Young-diagram inequalities for the SU(5) double sawtooth chain

For each n ∈ ℤ, the sites aₙ, bₙ and cₙ have five states (colours), P swaps two sites, and

H = Σₙ [P(aₙ, bₙ) + P(aₙ, cₙ) + P(bₙ, aₙ₊₁) + P(cₙ, aₙ₊₁) + 2 P(aₙ, aₙ₊₁)].

Bound the ground-state energy per cell, e, in exact rationals.

Bounds and percentage ranges are rounded outwards (lower ends down, upper ends up). The gap and percentages come from the printed bounds.

Averaged over n, let x = ⟨P(aₙ, bₙ) + P(aₙ, cₙ) + P(bₙ, aₙ₊₁) + P(cₙ, aₙ₊₁)⟩/4 and y = ⟨P(aₙ, aₙ₊₁)⟩, so that e = 4x + 2y. A block here is two groups of sites, with one coupling inside each and one between them. The sum P(A) of all swaps in a group equals Σ(column − row) over the boxes of its Young diagram, which has at most five rows and is written by row lengths. The swaps across are P(A; B) = P(A ∪ B) − P(A) − P(B), and α⊗β → γ gives the diagrams of A, B and A ∪ B. A block's lowest level, averaged over its images under the lattice's symmetries, is a linear inequality on the means, and a linear program combines these.

Single bonds give x ≥ −1 and y ≥ −1, so e ≥ −4 − 2 = −6. Such blocks of three, four or five gain nothing in x and y alone.

Blocks of six sites:
- P(a₁, b₁, c₁, b₂, c₂; a₂) is least for [2111]⊗[1] → [21111], at −9 + 5 = −4, so 4x + y ≥ −4 (the last optimum had −5).
- P(a₁, b₁, c₁, b₂, a₃; a₂) is least for [2111]⊗[1] → [21111], at −9 + 5 = −4, so 3x + 2y ≥ −4 (was −5).
Then e = (2/5)(4x + y) + (4/5)(3x + 2y) ≥ −8/5 − 16/5 = −24/5 = −4.8. An optimal point is x = −4/5, y = −4/5.

All two-group blocks of up to six among seven consecutive sites (ordered a₁, b₁, c₁, a₂, …), with 9 unknowns, stay at −24/5.

From above, take products of antisymmetrized blocks. A swap is −1 inside one, and between blocks its mean is the chance of equal colours. Periods of 1, 2, 3 and 4 cells were searched.
- Single sites, repeated every two cells: give colour 1 to a₁, colour 2 to b₁, c₁, b₂, c₂ and colour 3 to a₂. Then x = 0 and y = 0, so e ≤ 0.
- Pairs, repeated every two cells: antisymmetrize a₁b₁ in colours {1, 2} and a₂b₂ in colours {3, 4}; give colour 5 to c₁, c₂. Then x = (−2×1 + 6×0)/8 = −1/4 and y = 0, so e ≤ −1.
- Up to five sites, repeated every two cells: antisymmetrize c₁a₂b₂c₂a₃ in a singlet; give colour 1 to b₁. Then x = (3×1/5 − 5×1)/8 = −11/20 and y = (1/5 − 1)/2 = −2/5, so e ≤ −3.

Numerically, weighted clusters of 7 sites certify e ≥ −4.00001 (0.2 s for the best cluster tried), and a matrix-product state of bond dimension 32 certifies e ≤ −3.516 (40 s). The gap between the rational bounds −24/5 and −3 is 1.80, about 38% of the best upper bound's depth below the infinite-temperature energy of 1.2. By the numerical bounds, the rational lower bound's own error is 44 to 72% of that gap.

The matrix-product state has x = −0.639 and y = −0.480 (uncertified). Its excess over −24/5, which includes its own error, is the sum of each inequality's slack times its multiplier:

inequality | slack | multiplier | product
4x + y ≥ −4 | 0.964 | 2/5 | 0.386
3x + 2y ≥ −4 | 1.123 | 4/5 | 0.898

These products, from the rounded means, add up to 1.284.

With coupling J on the y bonds, e = 4x + Jy. Other blocks then matter too:
- 2P(a₁, a₂; b₁) − P(a₁, a₂) is least for [11]⊗[1] → [111], at 2(−3 + 1) − (−1) = −3, tied with [2]⊗[1] → [21], so 4x − y ≥ −3.

J | optimal x, y | e ≥
0 to 1 | −7/8, −1/2 | −7/2 − (1/2)J
1 to 8/3 | −4/5, −4/5 | −16/5 − (4/5)J
8/3 to 4 | −2/3, −1 | −8/3 − J